Stretching zero-point energy of (fluoromethyl)phosphine

Consider the 6 bonds of (fluoromethyl)phosphine (SMILES FCP), with the dihedral F–C–P–(lone pair) near 180°, leaving out all other motion: 1 is C–F (1.378 Å, a = 2.05 Å⁻¹); 2 is C–P (1.873 Å, a = 1.58 Å⁻¹); 3 and 4 are C–H (1.105 Å, a = 1.96 Å⁻¹); 5 and 6 are P–H (1.428 Å, a = 1.62 Å⁻¹). With Δrᵢ a bond's extension and aᵢ its Morse parameter, let xᵢ = aᵢΔrᵢ ∈ ℝ, pᵢ = −i∂/∂xᵢ and yᵢ = 1 − exp(−xᵢ). Wilson's kinetic matrix and B3LYP/def2-SVP force constants, rounded and without couplings under 0.4%, give symmetric matrices g and f. In cm⁻¹, H = p·gp + y·fy, with

p·gp = 9.63p₁² + 4.87p₂² + 69.7(p₃² + p₄²) + 45.3(p₅² + p₆²) − 3.8p₁p₂ − 3.7(p₁p₃ + p₁p₄) − 2.7(p₂p₃ + p₂p₄) − 0.28(p₂p₅ + p₂p₆) − 3.3p₃p₄,
y·fy = 34200y₁² + 27400y₂² + 33900(y₃² + y₄²) + 31600(y₅² + y₆²) + 5600y₁y₂ + 2800(y₁y₃ + y₁y₄) + 360(y₁y₅ + y₁y₆) + 930(y₂y₃ + y₂y₄) + 490y₃y₄ − 270(y₃y₅ + y₄y₆).

Bound its lowest eigenvalue E. All claims are about this model, not about experiment.

Bounds, including any figure marked "at least", are rounded outwards (lower ones down, upper ones up); within lower bounds, ε and d·η/2 are rounded up, and the bonds' energies down. The percentages below come from the printed numbers.

Uncoupled, each bond would be a Morse oscillator with energy √(gᵢᵢfᵢᵢ) − gᵢᵢ/4, in all 571.479 + 364.074 + 2·1519.725 + 2·1185.120 = 6345.243. Since |2gᵢⱼpᵢpⱼ| ≤ ε(gᵢᵢpᵢ² + gⱼⱼpⱼ²) for ε = |gᵢⱼ|/√(gᵢᵢgⱼⱼ), and likewise for f, paying for the cross terms leaves the shares (0.578, 0.554, 0.83, 0.83, 0.99, 0.99) of the gᵢᵢ and (0.812, 0.876, 0.929, 0.929, 0.989, 0.989) of the fᵢᵢ. So E ≥ 391.76 + 253.8 + 2·1335.31 + 2·1172.67 = 5661.52, and with one quantum in bond 2 the next level is at least 6165.07.

Completing a square with any vector field F(x) gives p·gp ≥ div F − F·g⁻¹F. Take F = N(y − η) for a matrix N with diagonal d, so that div F = Σdᵢ(1 − yᵢ), and put η = f⁻¹d/2. What remains is a quadratic form, and

E ≥ tr N − d·η/2 whenever f − Nᵀg⁻¹N ⪰ 0.

For N = diag(480.5, 256.6, 1464.2, 1464.2, 1191.5, 1191.5) that matrix has the pivots 7730, 11300, 1920, 420, 130, 9.73, and E ≥ 6048.5 − 55.29. The choice N = √(gf) makes the matrix vanish. Its trace is half the sum of the harmonic frequencies 690.1, 1144.7, 2392.8, 2392.9, 3043.8, 3099.3, which before their rounding is at least 6381.795. It has d = (563.69, 353.30, 1535.97, 1535.97, 1196.44, 1196.44) and η = (0.00580, 0.00510, 0.0223, 0.0223, 0.0190, 0.0190), whose unrounded values give d·η/2 ≤ 59.450.

From above, take the product of exp(−bᵢ(1 − mᵢ)xᵢ + bᵢyᵢ), with b = (59.59, 75.01, 22.05, 22.05, 26.41, 26.41) and means ⟨y⟩ = m = (0.00593, 0.0053, 0.0223, 0.0223, 0.019, 0.019). Its energy is 3143.16 (kinetic) + 3143.85 (variances) + 59.74 (m·fm). Ritz's method multiplies it by polynomials in y. Each distance below is to the best opposite bound, 6322.345 or 6322.425, relative to the anharmonic correction 59.450.

method | bound | distance | time
N diagonal | ≥ 5993.21 | 554% | 30 ms
N on bonds that meet (24 entries) | ≥ 6309.3 | 22% | 30 ms
N full (36 entries) | ≥ 6322.345 | 0.13% | 20 ms
degree 0 (1 function) | ≤ 6346.8 | 41% | 40 ms
degree 2 (28 functions) | ≤ 6323.21 | 1.5% | 50 ms
degree 4 (210 functions) | ≤ 6322.46 | 0.19% | 60 ms
degree 6 (924 functions) | ≤ 6322.426 | 0.14% | 90 ms
degree 8 (3003 functions) | ≤ 6322.425 | 0.13% | 200 ms

Temple's inequality cannot start, since 6165.07 is 157 below the trial energy. So 6322.345 ≤ E ≤ 6322.425 for (fluoromethyl)phosphine, and the uncoupled value is too high by at least 22.

Forcing some entries of N to zero, and maximizing its trace again, shows what the 5 kinds of pair with the largest |NᵢⱼNⱼᵢ| are worth; the loss is the fall in the lower bound. Couplings are relative to the geometric mean of the diagonal, and the correlation of the y's is the Ritz state's.

pairs | bonds | in g | in f | correlation | loss
(1,2) | C–F, C–P | −0.277 | 0.091 | −0.184 | 92
(1,3) (1,4) | C–F, C–H | −0.071 | 0.041 | −0.050 | 39
(3,4) | C–H, C–H | −0.024 | 0.007 | −0.014 | 26
(2,3) (2,4) | C–P, C–H | −0.073 | 0.015 | −0.033 | 64
(3,5) (4,6) | C–H, P–H | 0 | −0.004 | 0.002 | 8.2

For other masses, recalculate the full N, and the Ritz value at degree 8 with b and m adapted to the new g. A deuteron on bond 3 makes g₃₃ = 37.6 and 5919.750 ≤ E ≤ 5919.837. A deuteron on bond 5 makes g₅₅ = 23.37 and 5990.751 ≤ E ≤ 5990.830. In this model deuterium therefore prefers bond 3 (C–H), by at least 70 cm⁻¹.

Gaps and ratios use the printed bounds unless stated. Intermediate decimals and uncertified values are each rounded from full precision. The final lower bound is that of the full N, kept to eight decimals.